Seven quantum particles joined as a network of 11 bonds: bounds from springs

Seven distinguishable particles of mass 1, except that number 1 has mass 4, move in the three-dimensional continuum at zero total momentum. They are bonded along 14, 15, 23, 26, 27, 36, 37, 46, 47, 56, 57, and H = Σpᵢ²/2mᵢ + Σ_bonds v(r), with ħ = 1. Bound the ground-state energy E for v = √r and v = r⁴.

Bounds are rounded outwards (lower ones down, upper ones up), and the constants in their formulas in the safe direction; error margins can move even an exact value by one in its last digit. Percentages come from the printed numbers.

If the kinetic energy is at least Σap², with each p conjugate to its bond, then E is at least the sum of the lowest levels e(a) of ap² + v. The naive split divides each particle's 1/2m equally among its bonds. Any springs kr²/2 on the bonds give a split that wastes nothing: if their ground state has ⟨r²⟩ = (3/2)D on a bond, then a = kD²/2 and p = Σₗ⟨rₗ·r⟩pₗ/⟨r²⟩ (optimized Hall–Post). In the tables D, a and e are rounded down in turn, and sums count each bond of a row. For k = 1 the normal modes' z = ω² solve (z − 3)(z − 4)²(2z³ − 19z² + 44z − 20) = 0, and are 0.600, 2.68, 3, 4, 4, 6.22, so Σω = ΣD ≈ 10.64.
bonds | naive a | D | a
14, 15 | 1/16 + 1/6 = 11/48 | 0.848209 | 0.359729
23 | 1/6 + 1/6 = 1/3 | 0.999999 | 0.499999
26, 27, 36, 37 | 1/6 + 1/8 = 7/24 | 0.980978 | 0.481158
46, 47, 56, 57 | 1/6 + 1/8 = 7/24 | 1.004296 | 0.504305

For v = √r, scaling gives e(a) ≥ 1.83339 a^(1/5). The best springs obey k ∝ 1/D^(3/4), solved by iteration (0.06 s) and rounded.
bond | naive e | e at k = 1 | tuned k | D | a | e
14 (×2) | 1.365 | 1.49434 | 1 | 0.86746 | 0.37624 | 1.50781
23 | 1.471 | 1.59605 | 0.85 | 1.08147 | 0.49707 | 1.59418
26 (×4) | 1.432 | 1.58384 | 0.86 | 1.05936 | 0.48256 | 1.58476
46 (×4) | 1.432 | 1.59879 | 0.85 | 1.07766 | 0.49357 | 1.59193
Summing over bonds gives E ≥ 15.657 (naive), 17.31525 (k = 1) and 17.31656 (tuned k). Parabolas α + 0.241 kr²/2 that touch v lie above it, so envelope theory gives Σα + (3/2)Σω ≤ 10.986 + 14.944 × √0.241, and E ≤ 18.323. A Gaussian with variances sD has ⟨H⟩ ≤ 3.7360/s + 13.669 s^(1/4), so E ≤ 17.394 at s = 1.07. Write it as exp(−ρ²/4s). Any function of this hyperradius ρ sees at most −0.83023∇² + 6.7063 √ρ in 18 dimensions, the operator that reproduces those terms, so E ≤ 17.378.
Thus 17.31656 ≤ E ≤ 17.378. Relative to the best upper bound, the three splits fall short by 9.9%, 0.36% and 0.35%, and the envelope misses by 5.4%. Tuning the springs closes 2% of the gap left at k = 1.

For v = r⁴, scaling gives e(a) ≥ 3.79967 a^(2/3). The best springs obey k ∝ D, solved by iteration (0.05 s) and rounded.
bond | naive e | e at k = 1 | tuned k | D | a | e
14 (×2) | 1.422 | 1.92189 | 0.88 | 0.888008 | 0.346965 | 1.87615
23 | 1.826 | 2.39363 | 0.99 | 1.007585 | 0.502537 | 2.40173
26 (×4) | 1.671 | 2.33312 | 0.98 | 0.988917 | 0.479198 | 2.32678
46 (×4) | 1.671 | 2.40736 | 1 | 1.013008 | 0.513092 | 2.43524
Summing over bonds gives E ≥ 18.038 (naive), 25.19933 (k = 1) and 25.20211 (tuned k). Parabolas α + 3.33 kr²/2 that touch v lie below it, so envelope theory gives Σα + (3/2)Σω ≥ −7.188 + 15.733 × √3.33, and E ≥ 21.522. A Gaussian with variances sD has ⟨H⟩ ≤ 3.9334/s + 159.14 s², so E ≤ 25.520 at s = 0.231. Functions of its hyperradius see at most −0.87409∇² + 0.44206 ρ⁴ in 18 dimensions, so E ≤ 25.436.
Thus 25.20211 ≤ E ≤ 25.436. Relative to the best upper bound, the three splits fall short by 29%, 0.93% and 0.92%, and the envelope misses by 15%. Tuning the springs closes 1% of the gap left at k = 1.